Two-electron density-matrix bounds for triplet TiC, (8e, 10o)

The bond length is set to 1.66 Å. H is the Coulomb Hamiltonian of 8 electrons in the 10 natural orbitals of a ³A₁ CASSCF/cc-pVDZ solution, with 10 inner orbitals (6 a₁, 2 b₁, 2 b₂) kept full. This finite model is defined by its integrals in double precision, and its lower bounds say nothing about the continuum.

Orbitals (C2v labels; main atomic weights; outer means beyond the valence shells):
1 (a₁): σ; C 2s 82%, Ti 3d 10%
2 (b₁), 3 (b₂): π; C 2p 52%, Ti 3d 47%
4 (a₁): Ti 4sσ
5 (a₁): σ; C 2p 50%, Ti 3d 40%
6 (b₁), 7 (b₂): π*; Ti 3d 51%, C 2p 47%
8 (a₁): σ*; Ti 3d 44%, C 2p 42%
9 (a₁): outer σ
10 (a₂): outer C dδ

The determinant Φ with occupations |2221100000⟩ and unpaired spins up lies at −886.0382 hartree. E is H's lowest triplet eigenvalue, in millihartree (mEh) from there, and −E will be called the correlation energy. How closely does each positivity condition bound E, and what does it forbid?

Energy bounds are rounded outwards (lower ones down, upper ones up). The gaps and percentages that follow come from the printed numbers, and are rounded down where marked ≥.

⟨H⟩ is linear in the one- and two-electron density matrices (the moments), so its minimum under conditions that every state obeys is a lower bound, here certified in interval arithmetic. The minimizing moments are called the optimum. With annihilators a, occupations n = a†a and their total N, ⟨B†B⟩ ≥ 0 for any linear combination B of monomials aa (D), a†a† (Q) or a†a (G). For aaa (T1) or a†aa (T2), the three-electron terms cancel in ⟨B†B + BB†⟩ ≥ 0. T2′ is ⟨B†B + CC†⟩ ≥ 0, where C is of type a†aa and B adds single annihilators to it. The moments are averaged over the triplet (Ψ's below, too), and obey the sum rules ⟨S²⟩ = 2 and ⟨X(N − 8)⟩ = 0 for X = 1 or a†a. So the 8 electrons form 9 singlet and 19 triplet pairs, and the 12 holes 20 and 46. The 755 distinct moments fill blocks of these sizes.
operators | A₁ | A₂ | B₁ | B₂
D, Q, spin 0 | 22 | 9 | 12 | 12
D, Q, spin 1 | 12 | 9 | 12 | 12
G, spin 0 | 34 | 18 | 24 | 24
G, spin 1 | 34 | 18 | 24 | 24
T1, spin 1/2 | 93 | 73 | 82 | 82
T1, spin 3/2 | 24 | 32 | 32 | 32
T2, spin 1/2 | 284 | 220 | 248 | 248
T2, spin 3/2 | 117 | 105 | 114 | 114

H couples Φ by V = 263 mEh to a function with occupations |2111111000⟩ that lies Δ = 878 above it, so those two alone reach about Δ/2 − √(V² + Δ²/4) = −73. Full CI (5,154 ³A₁ functions) gives a state Ψ with the leading weights |2221100000⟩ 0.860, |2111111000⟩ 0.027, |2021120000⟩ 0.021, |2201102000⟩ 0.021, |2121010100⟩ 0.013, |2211001100⟩ 0.013 and occupations 1.962, 1.888, 1.888, 1.000, 0.972, 0.112, 0.112, 0.048, 0.011, 0.005. Another triplet lies only about 35 mEh higher, so an optimum may resemble a mixture of states more than Ψ. Ψ proves E ≤ −195.52 and is numerically exact, so a lower bound's gap to that is its own slack. Among cheaper upper bounds, CISD (215 functions) gives −169, CISDT (1,123 functions) gives −176.1 and CISDTQ (2,906 functions) gives −193.55, with excitations counted by orbital occupations.

In the ladder, Pauli caps each spin orbital at one electron. An eigenvalue is the least value of a condition's mean square over B with coefficients of norm 1, and the last column has those below −10⁻⁵ of the next two conditions, at each optimum.
conditions | E ≥ | gap | gap over −E | seconds | eigenvalues
D | −3970 | 3774.48 | 1930% | 0.2 | Q −3.0, G −12
D+Pauli | −3041 | 2845.48 | 1455% | 0.2 | Q −1.0, G −6.0
DQ | −2375 | 2179.48 | 1115% | 0.2 | G −3.0, T1 −0.50
DG | −256.8 | 61.28 | 31% | 0.4 | Q −0.21, T1 −0.21
DQG | −241.6 | 46.08 | 24% | 0.4 | T1 −0.030, T2 −0.038
DQG+T1 | −227.7 | 32.18 | 16% | 1.3 | T2 −0.018, T2′ −0.022
DQG+T2 | −212.56 | 17.04 | 8.7% | 7.4 | T1 −0.013, T2′ −0.014
DQG+T1+T2 | −210.79 | 15.27 | 7.8% | 7.5 | T2′ −0.010
DQG+T1+T2′ | −199.80 | 4.28 | 2.2% | 8.7 | –

D alone lets orbital 5 [σ] hold 3.19 electrons, and Pauli closes 25% of the D gap.

The D+Pauli optimum violates Q, for example on orbitals 1, 5 [σ]. Take B₁ = a†₁↑a†₁↓ and B₂ = a†₅↑a†₅↓.
rounded mean of | Ψ | D+Pauli
B₁†B₁ = (1−n₁↑)(1−n₁↓) = 1 − n₁↑ − n₁↓ + n₁↑n₁↓ | 0.006 | −0.034
B₂†B₂ = (1−n₅↑)(1−n₅↓) = 1 − n₅↑ − n₅↓ + n₅↑n₅↓ | 0.035 | −0.073
B₁†B₂ = a₁↓a₁↑a†₅↑a†₅↓ = a†₅↑a†₅↓a₁↓a₁↑ | −0.002 | −0.551
The last column's −0.073 for B₂ is already impossible, and the cross term makes it worse. For B = B₁ + B₂, ⟨B†B⟩ = −0.034 − 0.073 − 2×0.551 = −1.209, against 0.037 in Ψ. In all, Q closes 23% of the D+Pauli gap. Imposing this 2×2 block alone gives E ≥ −3017, or 3.6% of the gain from Q. All of Q on these 2 orbitals gives E ≥ −2940, or 15% of that gain.

The DQ optimum violates G, for example on orbitals 2, 3 [π] and 6, 7 [π*]. Take B₁ = a†₂↑a₆↑ and B₂ = a†₃↓a₇↓.
rounded mean of | Ψ | DQ
B₁†B₁ = (1−n₂↑)n₆↑ = n₆↑ − n₂↑n₆↑ | 0.050 | −0.333
B₂†B₂ = (1−n₃↓)n₇↓ = n₇↓ − n₃↓n₇↓ | 0.050 | −0.333
B₁†B₂ = a†₆↑a₂↑a†₃↓a₇↓ = −a†₃↓a†₆↑a₇↓a₂↑ | 0.025 | −2.250
The last column's −0.333 for B₁ is already impossible, and the cross term makes it worse. For B = B₁ + B₂, ⟨B†B⟩ = −0.333 − 0.333 − 2×2.250 = −5.166, against 0.150 in Ψ. In all, G closes 98% of the DQ gap. Imposing this 2×2 block alone gives E ≥ −2277, or 4.6% of the gain from G. All of G on these 4 orbitals gives E ≥ −1989, or 18% of that gain.

The DG optimum violates Q, for example on orbital 5 [σ]. For B = a†₅↑a†₅↓, B†B = (1−n₅↑)(1−n₅↓) = 1 − n₅↑ − n₅↓ + n₅↑n₅↓ has the mean 0.035 in Ψ, but −0.053 in that optimum. In all, Q closes 25% of the DG gap. Imposing this inequality alone gives E ≥ −256.4, or 2.6% of the gain from Q.

The DQG optimum violates T1, for example on orbitals 3 [π] and 7 [π*]. For B = a₇↑a₃↓a₃↑ (braces are anticommutators), {B†, B} = n₃↑n₃↓n₇↑ + (1−n₃↑)(1−n₃↓)(1−n₇↑) = 1 − n₃↑ − n₃↓ − n₇↑ + n₃↑n₃↓ + n₃↑n₇↑ + n₃↓n₇↑ has the mean 0.004 in Ψ, but −0.013 in that optimum. In all, T1 closes 30% of the DQG gap. Imposing this inequality alone gives E ≥ −241.4, or 1.4% of the gain from T1. All of T1 on these 2 orbitals gives E ≥ −241.4, or 1.4% of that gain.

The DQG optimum violates T2, for example on orbitals 1 [σ] and 4 [Ti 4sσ]. For B = a†₁↓a₄↑a₁↑, {B†, B} = n₁↑(1−n₁↓)n₄↑ + (1−n₁↑)n₁↓(1−n₄↑) = n₁↓ − n₁↑n₁↓ + n₁↑n₄↑ − n₁↓n₄↑ has the mean 0.014 in Ψ, but −0.008 in that optimum. In all, T2 closes 63% of the DQG gap. Imposing this inequality alone gains next to nothing. All of T2 on these 2 orbitals gains next to nothing.

The DQG+T1 optimum violates T2, for example on orbitals 2 [π] and 10 [outer C dδ]. For B = a†₁₀↓a₁₀↑a₂↑, {B†, B} = n₂↑n₁₀↑(1−n₁₀↓) + (1−n₂↑)(1−n₁₀↑)n₁₀↓ = n₁₀↓ + n₂↑n₁₀↑ − n₂↑n₁₀↓ − n₁₀↑n₁₀↓ has the mean 0.0013 in Ψ, but −0.0011 in that optimum. In all, T2 closes 53% of the DQG+T1 gap. Imposing this inequality alone gains next to nothing. All of T2 on these 2 orbitals gains next to nothing.

T2′ closes 72% of the DQG+T1+T2 gap. Its eigenvalue −0.010 at that optimum belongs to B = 0.89 a₈↑ + 0.17 a†₈↓a₅↓a₅↑ − 0.13 a₁↑ − 0.12 a†₆↓a₅↑a₂↓ − 0.12 a†₇↓a₅↑a₃↓ + …

The optima's moments, here and above, are uncertified. In this selection, n with no arrow counts both spins, and S is an orbital's spin.
rounded mean of | Ψ | DQG+T1+T2′ | DQG+T1 | DQG | DQ
n₁ | 1.962 | 1.959 | 1.947 | 1.938 | 0.964
n₂, n₃ | 1.888 | 1.877 | 1.812 | 1.781 | 1.000
n₄ | 1.000 | 1.001 | 1.013 | 0.995 | 0.999
n₅ | 0.972 | 0.976 | 1.060 | 1.132 | 0.981
n₆, n₇ | 0.112 | 0.120 | 0.131 | 0.134 | 1.000
n₈ | 0.048 | 0.054 | 0.066 | 0.075 | 0.985
n₉ | 0.011 | 0.012 | 0.018 | 0.019 | 0.071
n₁₀ | 0.005 | 0.006 | 0.011 | 0.011 | 0.000
a†₆↑a†₆↓a₂↓a₂↑ | −0.150 | −0.154 | −0.172 | −0.170 | 0.000
a†₈↑a†₈↓a₁↓a₁↑ | −0.038 | −0.040 | −0.060 | −0.077 | 0.000
a†₆↑a†₆↓a₁↓a₁↑ | −0.031 | −0.032 | −0.047 | −0.051 | 0.000
S₄·S₅ | 0.236 | 0.207 | 0.216 | 0.157 | 0.495
S₂·S₆ | −0.030 | −0.028 | −0.022 | −0.023 | 0.625

So −199.80 ≤ E ≤ −195.52. CISD provably holds at least 169/241.6 ≥ 69.9% of the correlation energy by DQG, and 169/199.80 ≥ 84.5% by DQG+T1+T2′.